A sum of squares for a cluster–Ising model on a star with three arms

Each site has a spin ½ with Pauli matrices X, Y, Z, and a string is a product of these. Enclose the lowest eigenvalue E₀ of
  (a) H = −X₁Z₂Z₃Z₄ − 2Z₁X₂ − 2Z₁X₃ − 2Z₁X₄ + 2Z₁Z₂ + 2Z₁Z₃ + 2Z₁Z₄
  (b) H = −2X₁Z₂Z₃Z₄ − 2Z₁X₂ − 2Z₁X₃ − 2Z₁X₄ − X₁X₂ − X₁X₃ − X₁X₄
  (c) H = −4X₁Z₂Z₃Z₄ − 3Z₁X₂ − 3Z₁X₃ − 3Z₁X₄ − Z₁Z₂ − Z₁Z₃ − Z₁Z₄

Bounds are rounded outwards (lower ones down, upper ones up). Unless stated otherwise, percentages come from the rounded numbers as printed.

(a) Giving each term its own lowest eigenvalue, E₀ ≥ −13. The aim is to write the energy as a constant plus squares A†A, whose means cannot be negative. H is unchanged by the site permutations (2 3 4) and (2 3). Average the ground state over the group that these generate, and write ≃ between operators that then have equal means. Then H ≃ −X₁Z₂Z₃Z₄ − 6Z₁X₂ + 6Z₁Z₂. In A†A, two strings with real coefficients leave a cross term only if they commute, and a relative factor i reverses that. Take
  A₁ = 1 − 9X₁Z₂Z₃Z₄ + 6iY₁Z₃Z₄ + 6Y₁Y₂Z₃Z₄
    A₁†A₁ = 154 − 18X₁Z₂Z₃Z₄ + 12Y₁Y₂Z₃Z₄ + 108Z₁Z₂ − 108Z₁X₂
Let W = A₁†A₁, and compare it with the energy term by term:
operator | coefficient in W | in 18H
X₁Z₂Z₃Z₄ | −18 | −18
Z₁X₂ | −108 | −108
Z₁Z₂ | 108 | 108
Y₁Y₂Z₃Z₄ | 12 | 0
1 | 154 | 0
So 18H ≃ W − 154 − 12Y₁Y₂Z₃Z₄. As ⟨W⟩ ≥ 0 and no string's mean exceeds 1 in size, E₀ ≥ (−154 − 12)/18 = −83/9 ≥ −9.2223.

For an upper bound, start from the state with Z₁X₂ = Z₁X₃ = Z₁X₄ = X₁Z₂Z₃Z₄ = 1. With c = cos θ and s = sin θ, U = exp(iθG/2) has U†PU = cP + i·sPG if P anticommutes with G. Apply U in turn for
  G = Y₃, c₁ = 4/5, s₁ = −3/5
  G = Y₄, c₂ = 4/5, s₂ = −3/5
  G = Y₂, c₃ = 4/5, s₃ = −3/5
Only products of the fixed strings have nonzero means in the starting state, so ⟨X₁Z₂Z₃Z₄⟩ = c₁c₂c₃ = 64/125, ⟨Z₁X₂⟩ = c₃ = 4/5, ⟨Z₁X₃⟩ = c₁ = 4/5, ⟨Z₁X₄⟩ = c₂ = 4/5, ⟨Z₁Z₂⟩ = s₃ = −3/5, ⟨Z₁Z₃⟩ = s₁ = −3/5, ⟨Z₁Z₄⟩ = s₂ = −3/5. This gives ⟨H⟩ = −64/125 − 2·(4/5) − 2·(4/5) − 2·(4/5) + 2·(−3/5) + 2·(−3/5) + 2·(−3/5) = −8.912.

Hence −9.2223 ≤ E₀ ≤ −8.912, a gap of 3.5% of the trial energy's depth below the spectrum's mean (at 0). Numerically (uncertified) E₀ ≈ −8.9371, so the lower bound has 92% of the slack.

(b) Term by term, E₀ ≥ −11. Average as before. Then H ≃ −2X₁Z₂Z₃Z₄ − 6Z₁X₂ − 3X₁X₂. Take
  A₁ = 2 − 9X₁Z₂Z₃Z₄ + 3iY₂Z₃Z₄ + 6Y₁Z₂Z₃Y₄
    A₁†A₁ = 130 − 36X₁Z₂Z₃Z₄ + 24Y₁Z₂Z₃Y₄ − 54X₁X₂ − 108Z₁X₄ ≃ 130 − 36X₁Z₂Z₃Z₄ + 24Y₁Y₂Z₃Z₄ − 54X₁X₂ − 108Z₁X₂
Let W = A₁†A₁:
operator | in W | in 18H
X₁Z₂Z₃Z₄ | −36 | −36
Z₁X₂ | −108 | −108
X₁X₂ | −54 | −54
Y₁Y₂Z₃Z₄ | 24 | 0
1 | 130 | 0
So 18H ≃ W − 130 − 24Y₁Y₂Z₃Z₄. Thus E₀ ≥ (−130 − 24)/18 = −77/9 ≥ −8.5556.

For an upper bound, start from the state with Z₁X₂ = Z₁X₃ = Z₁X₄ = X₁Z₂Z₃Z₄ = 1. Apply U for
  G = Y₁, c₁ = 12/13, s₁ = −5/13
Then ⟨X₁Z₂Z₃Z₄⟩ = ⟨Z₁X₂⟩ = ⟨Z₁X₃⟩ = ⟨Z₁X₄⟩ = c₁ = 12/13, ⟨X₁X₂⟩ = ⟨X₁X₃⟩ = ⟨X₁X₄⟩ = −s₁ = 5/13. This gives ⟨H⟩ = −2·(12/13) − 2·(12/13) − 2·(12/13) − 2·(12/13) − 5/13 − 5/13 − 5/13 = −111/13 ≤ −8.5384.

Hence −8.5556 ≤ E₀ ≤ −8.5384, a gap of 0.20% of the trial energy's depth below the spectrum's mean (at 0). Numerically E₀ ≈ −8.5440, so the lower bound has 67% of the slack.

(c) Term by term, E₀ ≥ −16. Average as before. Then H ≃ −4X₁Z₂Z₃Z₄ − 9Z₁X₂ − 3Z₁Z₂. Take
  A₁ = X₁Z₂Z₃Z₄ − Y₁Z₂Z₃Y₄
    A₁² = 2 − 2Z₁X₄ ≃ 2 − 2Z₁X₂
  A₂ = 2Z₁ + X₄ − 9iY₁Z₂Z₃Z₄ − 6iX₁Z₂Y₃Z₄ − 2X₁Z₂Z₄
    A₂†A₂ = 126 + 4Z₁X₄ − 36X₁Z₂Z₃Z₄ + 24Y₁Z₂Y₃Z₄ − 18Y₁Z₂Z₃Y₄ − 12X₁Z₂Y₃Y₄ − 108Z₁X₃ − 36Z₁Z₃ ≃ 126 − 104Z₁X₂ − 36X₁Z₂Z₃Z₄ + 6Y₁Y₂Z₃Z₄ − 12X₁Y₂Y₃Z₄ − 36Z₁Z₂
Let W = 2A₁² + A₂†A₂:
operator | in W | in 12H
X₁Z₂Z₃Z₄ | −36 | −48
Z₁X₂ | 2·(−2) − 104 = −108 | −108
Z₁Z₂ | −36 | −36
Y₁Y₂Z₃Z₄ | 6 | 0
X₁Y₂Y₃Z₄ | −12 | 0
1 | 2·2 + 126 = 130 | 0
So 12H ≃ W − 130 − 12X₁Z₂Z₃Z₄ − 6Y₁Y₂Z₃Z₄ + 12X₁Y₂Y₃Z₄. Thus E₀ ≥ (−130 − 12 − 6 − 12)/12 = −40/3 ≥ −13.3334.

For an upper bound, take the state with Z₁X₂ = Z₁X₃ = Z₁X₄ = X₁Z₂Z₃Z₄ = 1. Only products of the fixed strings have nonzero means, so ⟨Z₁Z₂⟩ = ⟨Z₁Z₃⟩ = ⟨Z₁Z₄⟩ = 0. This gives ⟨H⟩ = −4 − 3 − 3 − 3 = −13.

Hence −13.3334 ≤ E₀ ≤ −13, a gap of 2.6% of the trial energy's depth below the spectrum's mean (at 0). Numerically E₀ ≈ −13.2161, so the upper bound has 65% of the slack. Of the unrounded lower bound's slack in the ground state, in shares rounded to add up, the squares in turn hold 3%, 53%, and the leftover terms 44%.